Lower bounds from spin-reflection positivity for a C₁₂H₁₀ hydrocarbon with two squares in the extended Hubbard model

The molecule is C₁₂H₁₀, with the SMILES C=CC1=CC(C2=CC(C=C)=C2)=C1. Its 12 carbons, numbered in that order, have one π orbital each, and the 13 bonds are 1–2–…–10, 3–12, 5–12, 6–11 and 8–11. The Hamiltonian is H = −t Σ hᵢⱼ + U Σ nᵢ↑nᵢ↓ + V Σ (nᵢ − 1)(nⱼ − 1), where hᵢⱼ = Σσ (c†ᵢσ cⱼσ + h.c.) hops along a bond. Here t = 1, U = 4 and V = 1.5 on the bonds, so energies are in units of t.

E(M) is the lowest energy of this finite lattice model with 12 π electrons and Sᶻ = M, that is, with total spin at least M. We certify these energies and the spin gap.

Bounds are rounded outwards (lower ones down, upper ones up), unless marked ≈. Differences and percentages come from the printed numbers, and errors marked < are rounded up.

Atoms 1, 3, 5, 7, 9 and 11 form one sublattice, against six in the other, and we start from half the difference, M = 0. Exchange particles and holes for the down spins, with a sign on one sublattice. A state becomes a 924×924 matrix W, indexed by the occupations a of six up electrons and b of six down holes. H acts as L(W) = TW + WT + D∘W, where T is the spinless hopping, ∘ multiplies entries, and D(a, b) = ½Σᵢⱼ Vᵢⱼ(aᵢ − bᵢ)(aⱼ − bⱼ) with Vᵢᵢ = 4. Moving one electron from atom 1 to 2 costs D = 4 − 1.5 = 2.5. The matrix V has no eigenvalue below 0.35, so the cross term −a·Vb is minus a Gram matrix.

Replacing a Hermitian W by |W| can't raise that term and changes no other, so some lowest state has W₀ ⪰ 0 (Lieb). If W ≻ 0 and L(W) ⪰ eW, then E(0) tr(W₀W) = tr(W₀L(W)) ≥ e tr(W₀W). This matrix form of Barta's bound needs only 924×924 factorizations for 853,776 amplitudes. The Hückel levels are ±2.431, ±2.059, ±1.327, ±1, ±0.301 and 0 (twice). W = 1 has L(W) = 2T, so the lowest six give e ≈ 2×(−7.118) = −14.236. The best determinant found gives −7.63871 and a converged Lanczos vector −8.55464. Errors below are measured from the latter, as shares of the correlation energy between the two, 0.91593.

The matrix exp(−βT) is a projected spin-density-wave state, and multiplying its entries by exp(−gD), a Jastrow factor, keeps it positive. With tr W² = 1 and δ = 10⁻⁷ added to the diagonal, the largest e and the Rayleigh quotient bracket E(0) (a dash is below −100):

β | g = 0 | g = 0.05 | g = 0.1 | g = 0.2 | g = 0.3
0.3 | [−10.7, −6.1] | [−10.9, −5.6] | [−11.2, −5.2] | [−11.8, −4.3] | [−12.2, −3.5]
0.5 | [−11.5, −7.5] | [−9.9, −7.3] | [−10.1, −6.9] | [−10.8, −6.1] | [−11.4, −5.1]
0.7 | [−30, −7.83] | [−13.2, −7.92] | [−9.47, −7.80] | [−10.2, −7.1] | [−10.9, −6.2]
1.5 | [–, −7.1] | [−52, −7.83] | [−23, −8.22] | [−10.0, −8.33] | [−10.6, −7.84]
3 | [–, −6.5] | [−65, −7.4] | [−32, −7.98] | [−15.6, −8.36] | [−12.6, −8.09]
10 | [–, −6.3] | [−74, −7.2] | [−42, −7.76] | [−28, −8.19] | [−24, −8.02]

The best lower bound here, at β = 0.7 and g = 0.1, errs by 100%, and the best upper bound, at β = 3 and g = 0.2, by 21%. The latter state's own lower bound is worse than that of W = 1. Lanczos vectors grown from W = 1 needn't be positive, so δ is tuned for their lower bounds.

steps | least eigenvalue of W | δ | E(0) ≥ | error | E(0) ≤ | error
4 | −0.02 | 0.03 | −10.50 | 212% | −7.273 | 140%
8 | −0.007 | 0.1 | −10.04 | 162% | −8.354 | 22%
12 | −0.005 | 0.03 | −10.74 | 239% | −8.516 | 4.2%
16 | −5×10⁻⁴ | 0.01 | −10.61 | 224% | −8.5469 | 0.85%
24 | −10⁻⁴ | 0.003 | −9.80 | 136% | −8.55452 | 0.013%
32 | −2×10⁻⁶ | 3×10⁻⁵ | −8.609 | 5.9% | −8.55464 | <0.002%

After 95 Lanczos steps, W's eigenvalues begin 0.541, 0.541, 0.259, 0.259 and 0.156, and two of the 924 are below 10⁻⁷. With δ = 10⁻⁹ it proves −8.55466 ≤ E(0) ≤ −8.55464, in 15 s. Other sectors go the same way.

M | size of W | free electrons | E(M) ≥ | E(M) ≤ | E(M) − E(M − 1)
0 | 924 | −14.236 | −8.5547 | −8.5546 | –
1 | 792 | −14.236 | −8.4497 | −8.4496 | [0.1049, 0.1051]
2 | 495 | −13.634 | −7.9815 | −7.9814 | [0.4681, 0.4683]
3 | 220 | −11.634 | −6.7753 | −6.7752 | [1.2061, 1.2063]
4 | 66 | −8.980 | −5.1908 | −5.1907 | [1.5844, 1.5846]
5 | 12 | −4.862 | −2.7305 | −2.7304 | [2.4602, 2.4604]
6 | 1 | 0.000 | 0.0000 | 0.0000 | [2.7304, 2.7305]

So the ground state is a singlet, and the lowest state of higher spin is 0.1049 to 0.1051 above it, against 0.000 for free electrons.